Three biased qubits on a chain with ZZ coupling, and one mode with rotating-wave coupling

With Pauli matrices X, Y, Z and an untruncated oscillator a, in units of a's quantum,
H = 0.5(X₁ + X₂ + X₃) + Z₁ + Z₂ + Z₃ − 0.5(Z₁Z₂ + Z₂Z₃) + a†a + [(0.6(X₁ − X₂ + X₃) − 0.6i(Y₁ − Y₂ + Y₃))a† + h.c.].
Bound the ground energy E from below, by sums of squares and by constraints on the ground state's moments.

Bounds are rounded outwards (lower ones down, upper ones up). Gaps and percentages come from the printed numbers, unless stated otherwise.

H is real and commutes with the relabelling (3 → 1, 1 → 3). A Ritz state with up to 8 quanta gives E ≤ −4.82504190, which is S ≈ 0.599 below the uncoupled level at −4.226. Dropping the square A†A with A = 0.6(X₁ − X₂ + X₃) − 0.6i(Y₁ − Y₂ + Y₃) + a leaves −2.16 + 0.5(X₁ + X₂ + X₃) + 0.28(Z₁ + Z₂ + Z₃) + 0.72(X₁X₂ + Y₁Y₂ − X₁X₃ − Y₁Y₃ + X₂X₃ + Y₂Y₃) − 0.5(Z₁Z₂ + Z₂Z₃), so E ≥ −5.2712, a gap of 0.74 S.

Any other squares A†A may be dropped too, if what remains acts on the qubits alone. Letting A combine a, a† and qubit operators of the same symmetry gives −4.8998, closing 83% of that gap. Further terms in A, the best pair first, with the runners-up in brackets:
Z₂a and Z₂a†: −4.8296, 99% closed (in their place, the pair with Z₁Z₃a would reach about −4.8396 and that with X₂a −4.8635).
Z₁Z₃a and Z₁Z₃a†: −4.82554, 99.9% closed (in their place, the pair with Z₁Z₂Z₃a would reach about −4.82554 and that with X₁X₃a −4.82632).

Pruned and rounded, such a certificate is H = R + Σ Qᵢⱼvᵢ†vⱼ, with Q positive semidefinite and given by its lower triangle:
v = (X₁ + X₃, i(Y₁ + Y₃), Z₁ + Z₃, X₂, iY₂, X₁Z₃ + Z₁X₃, iZ₁Y₂Z₃, a, a†),
Q = [0.381; −0.327, 0.394; −0.032, 0.102, 0.054; −0.369, 0.294, 0.014, 0.366; 0.396, −0.318, −0.017, −0.39, 0.419; 0.024, −0.077, −0.04, −0.011, 0.013, 0.031; −0.031, −0.033, −0.038, 0.043, −0.045, 0.028, 0.036; 0.597, −0.521, −0.055, −0.579, 0.621, 0.041, −0.044, 0.939; 0.003, 0.079, 0.055, −0.021, 0.021, −0.041, −0.044, 0, 0.061].
Expanding reproduces H's terms with oscillators, here up to adjoints and relabelling:
X₁a: 0.597 + 0.003 = 0.6
iY₁a: 0.521 + 0.079 = 0.6
X₂a: −0.579 − 0.021 = −0.6
iY₂a: −0.621 + 0.021 = −0.6
a†a: 0.939 + 0.061 = 1
Z₁a: −0.055 + 0.055 = 0
X₁Z₃a: 0.041 − 0.041 = 0
iZ₁Y₂Z₃a: 0.044 − 0.044 = 0
What remains is R = −2.602 + 0.376(X₁ + X₃) + 0.298(Z₁ + Z₃) + 0.5X₂ + 0.22Z₂ + 0.738(X₁X₂ + X₂X₃) + 0.58(Y₁Y₂ + Y₂Y₃) − 0.028(Z₁X₂ + X₂Z₃) − 0.5(Z₁Z₂ + Z₂Z₃) − 0.454X₁X₃ + 0.064(X₁Z₃ + Z₁X₃) − 0.85Y₁Y₃ − 0.326Z₁Z₃ + 0.022(X₁X₂Z₃ + Z₁X₂X₃) + 0.062(Y₁Y₂Z₃ + Z₁Y₂Y₃) + 0.086Z₁Z₂Z₃, whose lowest eigenvalue gives E ≥ −5. This short version closes 61% of the first gap.

Allowing every A that is linear in the oscillator is the same as minimizing ⟨H⟩ over moments of degree 2 with all ⟨A†A⟩ ≥ 0, and gives −4.8250491. An eigenstate also has ⟨[H, O]⟩ = 0, which that optimum violates. Of the most violated cases, these four gain most, with shares from unrounded bounds:
[H, X₁a] = −0.6 − 0.6Z₁ + 0.6(X₁X₂ − X₁X₃) − 0.6i(X₁Y₂ − X₁Y₃) − X₁a + 2iY₁a − iY₁Z₂a + 1.2(Z₁a² − Z₁a†a) has the mean −3.5e-4. Imposed alone, it closes under 1% of what is left.
[H, X₁Z₂a] = −0.6Z₂ − 0.6(X₁X₂ + Z₁Z₂) + 0.6iX₁Y₂ − 0.6X₁Z₂X₃ + 0.6iX₁Z₂Y₃ − iY₁a − iX₁Y₂a − X₁Z₂a + 2iY₁Z₂a + 1.2(X₁X₂a² − X₁X₂a†a + Z₁Z₂a² − Z₁Z₂a†a) + 1.2i(X₁Y₂a² + X₁Y₂a†a) has the mean 3.4e-4. Imposed alone, it closes under 1% of what is left.
[H, X₁Z₃a] = −0.6Z₃ + 0.6(X₁X₃ − Z₁Z₃) − 0.6iX₁Y₃ + 0.6X₁X₂Z₃ − 0.6iX₁Y₂Z₃ − iX₁Y₃a − X₁Z₃a + 2iY₁Z₃a − iY₁Z₂Z₃a − 1.2(X₁X₃a² − X₁X₃a†a − Z₁Z₃a² + Z₁Z₃a†a) − 1.2i(X₁Y₃a² + X₁Y₃a†a) has the mean 3.4e-4. Imposed alone, it closes under 1% of what is left.
[H, Y₁Y₂a] = −0.6i(Y₁ − Y₂) − 0.6i(Y₁Z₂ − Z₁Y₂) − 0.6Y₁Y₂X₃ + 0.6iY₁Y₂Y₃ − 2i(X₁Y₂a + Y₁X₂a) − Y₁Y₂a + i(Y₁Z₂a + Z₁Y₂a) + iY₁X₂Z₃a − 1.2i(Y₁Z₂a² + Y₁Z₂a†a − Z₁Y₂a² − Z₁Y₂a†a) has the mean −2.6e-4. Imposed alone, it closes under 1% of what is left.
A ground state has ⟨O†[H, O]⟩ ≥ 0 as well, since O cannot lower its energy. One case limits the fourth moment:
O = a²: ⟨1.2(X₁a†²a − X₂a†²a + X₃a†²a) − 1.2i(Y₁a†²a − Y₂a†²a + Y₃a†²a) + 2a†²a²⟩ ≤ 0.

In the table O runs over the products whose commutator fits the degree, and ⟨Oᵢ†[H, Oⱼ]⟩ is a positive matrix. A row keeps the bound from a subset of its constraints if that came out higher.
constraints | moments | lower bound | gap/S | time
degree 2: squares | 127 | −4.8250491 | 1.2e-5 | 30 ms
and [H, O] | 127 | −4.8250460 | 6.8e-6 | 40 ms
and O†[H, O] | 127 | −4.8250460* | 6.8e-6 | 0.2 s
degree 4: squares alone | 311 | −4.8250491 | 1.2e-5 | 0.2 s
and O†[H, O] for O = a² | 311 | −4.8250445 | 4.3e-6 | 0.2 s
and [H, O] | 311 | −4.82504242 | 8.7e-7 | 0.3 s
and O†[H, O] | 311 | −4.82504242* | 8.7e-7 | 8 s
*Proved, but the solver was too inaccurate to tell whether these constraints give more.
Squares of degree 4 alone gain nothing, as their quartic terms cannot cancel. The solver's residuals are bounded with the ground state's ‖aᵏψ‖ ≤ 3.6ᵏ, which follows from taking those powers for O. Maximizing ⟨H⟩ under the last row's constraints gives E ≤ −4.746 with no trial state.

With ⟨H⟩ held below the Ritz bound, the sixth row encloses these moments of the equal mixture of ground states:
moment | first row's optimum (uncertified) | proved
⟨X₁⟩ | −0.821 | [−0.8213, −0.8211]
⟨Z₁⟩ | −0.476 | [−0.4756, −0.4755]
⟨X₂⟩ | 0.615 | [0.6146, 0.6147]
⟨Z₂⟩ | −0.701 | [−0.7010, −0.7009]
⟨Z₁Z₂⟩ | 0.357 | [0.3571, 0.3572]
⟨X₁a⟩ | −1.100 | [−1.0999, −1.0997]
⟨iY₁a⟩ | −0.233 | [−0.2328, −0.2327]
⟨X₂a⟩ | 0.801 | [0.8009, 0.8011]
⟨iY₂a⟩ | 0.257 | [0.2564, 0.2565]